Band bottom of a hexagonal array of quantum dots with plane group p3

A particle in the infinite continuum has H = −∇²/(4π²) + V. The cell is spanned by two unit vectors 120° apart. With centres in fractional coordinates, V = −3 in discs of radius 0.1 centred at (0.2, 0.15), (0.85, 0.05) and (0.95, 0.8); V = −1.5 in discs of radius 0.08 centred at (0, 1/2), (1/2, 0) and (1/2, 1/2); and V = 0 elsewhere. Bound its least energy E₀.

Bounds are rounded outwards (lower ones down, upper ones up), and each term in a sum's upper bound is rounded up. Percentage widths come from the printed numbers.

The discs fill f = 3×π×0.1²/(√3/2) ≈ 0.108828 and 3×π×0.08²/(√3/2) ≈ 0.06965 of the cell. So ⟨V⟩ ≈ −0.43096, its variance is σ² ≈ 0.9504, and −3 ≤ E₀ ≤ −0.430. Wave vectors are listed in the reciprocal basis, so exp(2πi G·r) is periodic for integers G = (h, j), and |G|² = (4/3)[h² + hj + j²]. The ground state is periodic, and every wave but the constant has kinetic energy t = |G|² ≥ 4/3. Temple's bound fails, since 4/3 − 3 doesn't exceed ⟨V⟩. Capping all those t at 4/3 lowers H to 4/3 + V minus 4/3 times the projector on the constant. So E is a lower bound if 4/3 + V − E is positive, with harmonic mean at least 4/3. At E = −1.906 that mean is 1/(0.108828/(4/3 − 1.094) + 0.06965/(4/3 + 0.406) + 0.821522/(4/3 + 1.906)) ≈ 1.3362.

The Fourier coefficients are V(G) = Σ V f F S, where F = 2J₁(x)/x at x = 2π|G| × radius, and S is the mean of exp(−2πi G·r) over the centres. Let w sum |V(G)|² over a set of equivalent G, so that by Parseval the w total σ². Off the constant, H ≥ t − 3, so by the Schur complement any E below −5/3 with Σ w/(t − 3 − E) ≤ ⟨V⟩ − E is a lower bound. Try E = −1.782, with F and w calculated from unrounded values:

G | count | t | x | F | S | w | w/(t − 1.218) ≤
(1, 0) | 6 | 4/3 | 0.73, 0.58 | 0.936, 0.958 | 0.616 + 0.056i, −0.333 | 0.145466 | 1.2613
(1, 1) | 6 | 4 | 1.26, 1.01 | 0.815, 0.879 | 0.074 + 0.260i, −0.333 | 0.0294 | 0.0106
(2, 0) | 6 | 16/3 | 1.45, 1.16 | 0.759, 0.841 | −0.103 + 0.317i, 1 | 0.06032 | 0.0147
(1, 2) | 6 | 28/3 | 1.92, 1.54 | 0.605, 0.733 | −0.333 + 0.206i, −0.333 | 0.06001 | 0.0074
(2, 1) | 6 | 28/3 | 1.92, 1.54 | 0.605, 0.733 | −0.420 + 0.753i, −0.333 | 0.2034 | 0.0251
(3, 0) | 6 | 12 | 2.18, 1.74 | 0.514, 0.666 | −0.391 + 0.569i, −0.333 | 0.1018 | 0.0095
(2, 2) | 6 | 16 | 2.51, 2.01 | 0.393, 0.573 | −0.333 + 0.634i, 1 | 0.0415 | 0.0029
(1, 3) | 6 | 52/3 | 2.62, 2.09 | 0.357, 0.544 | −0.059, −0.333 | 0.00398 | 0.0003
(3, 1) | 6 | 52/3 | 2.62, 2.09 | 0.357, 0.544 | −0.466 + 0.799i, −0.333 | 0.08400 | 0.0053

The remaining 0.221, or 23% of σ², has t ≥ 64/3 and adds at most 0.0110. The total, 1.3481, is under ⟨V⟩ − E ≥ 1.3510, so E₀ ≥ −1.782, which beats −1.906.

Now keep all waves below t = Λ, and write [g] for a function's matrix in them. Schur's bound subtracts ([V²] − [V]²)/(Λ − 3 − E) from [V]. Capping the kinetic energy at Λ replaces [V] by [1/(Λ + V − E)]⁻¹ − Λ + E, since a positive g is at least [1/g]⁻¹. Either way, E is a lower bound if t plus that matrix has no eigenvalue below E.

waves | Λ | Ritz (upper) | Schur | capped | width/(⟨V⟩ − E₀) | time
1 | 4/3 | −0.43 | −2.21 | −1.91 | 580% | 5 ms
7 | 4 | −0.56 | −1.26 | −1.06 | 196% | 6 ms
19 | 28/3 | −0.58 | −0.79 | −0.76 | 71% | 6 ms
73 | 28 | −0.682 | −0.698 | −0.697 | 5.9% | 22 ms
199 | 76 | −0.6846 | −0.6888 | −0.6887 | 1.6% | 0.2 s
595 | 676/3 | −0.68598 | −0.68666 | −0.68665 | 0.26% | 2.0 s

So −0.68665 ≤ E₀ ≤ −0.68598. The table's percentages take ⟨V⟩ − E₀ as 0.25502. From 73 waves on, the width falls about as Λ^−1.5. The Ritz state has kinetic energy 0.33, and 32% and 3.5% of its weight in the two sets of discs, which fill 11% and 7.0%.

Second-order perturbation theory has Σw/t ≈ 0.1091 + 0.0074 + 0.0113 + 0.0064 + 0.0218 + 0.0085 + 0.0026 + 0.0002 + 0.0048, plus at most 0.0104. Its energy, in [−0.614, −0.603], is provably too high.

At other strengths:

V scaled by | ⟨V⟩ | capped, one wave | E₀ from 199 waves
−1 | 0.431 | 0.156 | [0.3089, 0.3100]
0.25 | −0.108 | −0.175 | [−0.1200, −0.1198]
1 | −0.431 | −1.906 | [−0.6887, −0.6846]
4 | −1.724 | −10.829 | [−6.042, −5.960]